The critical coupling of an exponential well

A particle in three dimensions has H = p² − λv, with ħ = 1, v = q²/(1 − q) and q = e^(−r). Enclose the coupling λ₁ above which it has a negative level.

Bounds are rounded outwards (lower ones down, upper ones up), and β is rounded up. Gaps and percentages come from the rounded numbers as printed.

The lowest state is an s wave. Let f = rψ, which vanishes at r = 0 and is bounded at zero energy. Let G invert f ↦ −f″; here Gqⁿ = (1 − qⁿ)/n². Then 1/λ₁ is the top eigenvalue of the positive Birman–Schwinger operator K = Gv. The trace of K is ∫rv dr = π²/6 − 1, so λ₁ ≥ 1/(π²/6 − 1) > 1.55054.

For f > 0 and g = Kf, −g″ = vf, so Barta's inequality and the Rayleigh quotient of g give inf f/g ≤ λ₁ ≤ ∫vfg/∫vg². Integrals use ∫qⁿ dr = 1/n.

With f = 1 − q, vf = q² and g = (1/4)h, where h = 1 − q².
  (1 + q)(f/g − 2) = 2 − 2q = 2(1 − q) ≥ 0
  ∫vfh = 1/2 − 1/4 = 1/4
  ∫vh² = 1/2 + 1/3 − 1/4 − 1/5 = 23/60
So λ₁ ≥ 2 and λ₁ ≤ 4·(1/4)/(23/60) = 60/23 < 2.60870.

With f = 1 − q², vf = q² + q³ and g = (1/36)h, where h = 13 − 9q² − 4q³.
  (13 + 13q + 4q²)(f/g − 12/5) = 24/5 + 24q/5 − 48q²/5 = (1 − q)(24/5 + 48q/5) ≥ 0
  ∫vfh = 13/2 + 13/3 − 9/4 − 13/5 − 2/3 = 319/60
  ∫vh² = 169/2 + 169/3 − 65/4 − 169/5 − 44/3 − 16/7 = 31009/420
So λ₁ ≥ 12/5 = 2.4 and λ₁ ≤ 36·(319/60)/(31009/420) = 7308/2819 < 2.59241.

With f = 13 − 9q² − 4q³, vf = 13q² + 13q³ + 4q⁴ and g = (1/36)h, where h = 178 − 117q² − 52q³ − 9q⁴.
  (178 + 178q + 61q² + 9q³)(f/g − 180/71) = 1188/71 + 1188q/71 − 756q²/71 − 1620q³/71 = (1 − q)(1188/71 + 2376q/71 + 1620q²/71) ≥ 0
  ∫vfh = 1157 + 2314/3 − 809/4 − 2197/5 − 1261/6 − 325/7 − 9/2 = 430747/420
  ∫vh² = 15842 + 31684/3 − 2492 − 5696 − 17995/6 − 5827/7 − 1017/8 − 9 = 2393599/168
So λ₁ ≥ 180/71 > 2.53521 and λ₁ ≤ 36·(430747/420)/(2393599/168) < 2.59140.

By the trace, K's other eigenvalues are at most π²/6 − 1 − 11967995/31013784 ≤ 0.26 = β. This f has ∫vf² = 169/2 + 169/3 − 65/4 − 169/5 − 44/3 − 16/7 = 31009/420, and Temple's inequality for K gives λ₁ ≥ (∫vfg − β∫vf²)/(∫vg² − β∫vfg) = (430747/15120 − 0.26·(31009/420))/(2393599/217728 − 0.26·(430747/15120)) > 2.59096.

So 2.59096 ≤ λ₁ ≤ 2.59140, a gap of 0.017% of λ₁ itself. Numerically (uncertified) λ₁ ≈ 2.591322. On the same scale the lower bounds 1.55054, 2.00000, 2.40000, 2.53521 and 2.59096 miss it by 40%, 23%, 7.4%, 2.2% and 0.014%, and the upper bounds 2.60870, 2.59241 and 2.59140 by 0.67%, 0.042% and 0.0030%.